Glauber dynamics of a lattice gas on the martini lattice

Every site of the martini lattice, a honeycomb with every second site replaced by a triangle (each triangle site has 2 triangle bonds and 1 linking bond; each lone site has 3 linking bonds) has a particle (●) or none (○). A configuration's weight has a factor 1/2 per triangle bond with both ends occupied, 0 per linking bond with both ends occupied, 2 per particle on triangle sites and 1/2 per particle on lone sites. At rate 1 each site is redrawn given the rest. Bound the generator's least nonzero decay rate Δ, for all large periodic systems whose sides are multiples of 6 cells.

All bounds and ranges are rounded outwards (lower limits down, upper ones up). The percentage width comes from the printed bounds.

Dobrushin's bound. A one-site difference between two coupled copies heals at rate 1. It spreads to a neighbour no faster than its influence, the total variation by which it changes that neighbour's law. So Δ ≥ 1 − Σ influence. Throughout, outside neighbours are treated as independent, even if shared or adjacent, which only adds cases. A site's law, as one neighbour (the partner) changes, with one row for each value of its odds:
other neighbours | odds ●:○ without the partner | P(●) if the partner is ●, ○ | influence
triangle site, triangle bond:
triangle ●, linking ● | 0:1 | 0, 0 | 0
triangle ●, linking ○ | 1:1 | 1/3, 1/2 | 1/6
triangle ○, linking ○ | 2:1 | 1/2, 2/3 | 1/6
triangle site, linking bond:
triangle ●● | 1:2 | 0, 1/3 | 1/3
triangle ●○ | 1:1 | 0, 1/2 | 1/2
triangle ○○ | 2:1 | 0, 2/3 | 2/3
lone site, linking bond:
linking ●● | 0:1 | 0, 0 | 0
linking ○○ | 1:2 | 0, 1/3 | 1/3
Here weighting triangle and lone sites 1:2 multiplies each term by the neighbour's weight over the site's, and 1 − max(2·1/6 + 2·1/3, (3/2)·2/3) is 0, so it fails.

Pairs. Minus the generator is a sum H of projectors hₓ = 1 − (conditional average over site x), which commute unless adjacent, so H² ≥ H + Σ{h,h′} over bonds. Also {h,h′} ≥ −c(th + h′/t) for any t > 0, with c the two sites' maximal correlation given the rest. The largest distinct values:
bond | their odds without each other | joint weights | c²
triangle | 1:1, 1:1 | [[1,2], [2,2]] | 2²/(3·4·3·4) = 1/36
linking | 1:2, 1:2 | [[0,1], [1,2]] | 1²/(1·3·1·3) = 1/9
linking | 1:1, 1:2 | [[0,2], [1,2]] | 2²/(2·3·1·4) = 1/6
linking | 2:1, 1:2 | [[0,4], [1,2]] | 4²/(4·3·1·6) = 2/9
So c ≤ 1/6 on triangle bonds and 0.4715 on linking bonds. Then weighting triangle and lone sites 5:7 multiplies each term by the neighbour's weight over the site's, and 1 − max(2·1/6 + (7/5)·0.4715, (15/7)·0.4715) is about −0.010, so it fails.

The coefficient of h may depend on the other sites, which h leaves alone. An exact check shows {h,h′} + ah + a′h′ ≥ 0 with these a, listed by the site's odds without its partner, for partner ●, ○ (a dash where h vanishes):
triangle site, triangle bond: 1:1 → 0.262, 0.104; 2:1 → 0.234, 0.076
triangle site, linking bond: 1:2 → –, 0.373; 1:1 → –, 0.559; 2:1 → –, 0.745
lone site, linking bond: 1:2 → –, 0.299
Over its bonds, a site's a add up to 2·0.262 + 0.373 = 0.897 amid triangle ●●, linking ○ (triangle); 0.104 + 0.234 + 0.559 = 0.897 amid triangle ●○, linking ○ (triangle); 2·0.076 + 0.745 = 0.897 amid triangle ○○, linking ○ (triangle); 3·0.299 = 0.897 amid linking ○○○ (lone). The largest possible sum is 0.897, so Δ ≥ 0.103.

Clusters. A semidefinite program shares the products in H² among the bonds and the connected sets of k sites, so that each set's Σb{h,h′} + Σah is ≥ 0 for every boundary. Then Δ ≥ 1 − Σa, summed over the sets that contain a site.
k | shapes | boundary cases | Δ ≥ (each a constant) | Δ ≥ (each a depends on the neighbours) | unknowns in the latter | seconds
2 | 2 | 11 | none | 0.104 | 8 | 0.03
3 | 3 | 38 | 0.343 | 0.355 | 30 | 0.1
4 | 4 | 73 | 0.439 | 0.444 | 53 | 0.4
5 | 5 | 161 | 0.442 | 0.449 | 97 | 3
Without the positive products of non-neighbours, k = 5 gives 0.199.

Upper bound. Δ ≤ ⟨H²⟩/⟨H⟩ for any test function. Take Σεₓuₓ, with u = 1, 0 on ●, ○ and ε having phases in multiples of π/3 whose differences have mean cosine −1/2 on triangle bonds and −1 on linking bonds (averaging over the pattern's symmetric images gives every such bond that mean), of size 1:3 on triangle and lone sites. With dₓ = hₓuₓ, the ratio is 1 + 2Σ_bonds Re(ε*ε′)⟨dd′⟩/Σ_sites |ε|²⟨d²⟩. Each average lies between its extremes over all boundary conditions of a surrounding patch:
patch | ⟨d²⟩ triangle | ⟨d²⟩ lone | ⟨dd′⟩ triangle | ⟨dd′⟩ linking | Δ ≤
6 sites (0.04 s) | 0.204 to 0.239 | 0.0121 to 0.0667 | 0.0273 to 0.0397 | 0.008 to 0.0323 | 0.829
10 sites (0.05 s) | 0.214 to 0.232 | 0.0121 to 0.0393 | 0.0321 to 0.0377 | 0.0085 to 0.0245 | 0.763
14 sites (0.1 s) | 0.224 to 0.232 | 0.0237 to 0.0393 | 0.0336 to 0.0377 | 0.0085 to 0.0188 | 0.759
20 sites (3 s) | 0.224 to 0.232 | 0.0343 to 0.0391 | 0.0351 to 0.0376 | 0.0167 to 0.0187 | 0.613
Per cell, the last is 1 + (−3·0.0351 − 18·0.0167)/(3·0.232 + 9·0.0391). So 0.449 ≤ Δ ≤ 0.613, a width of 27% of the upper bound.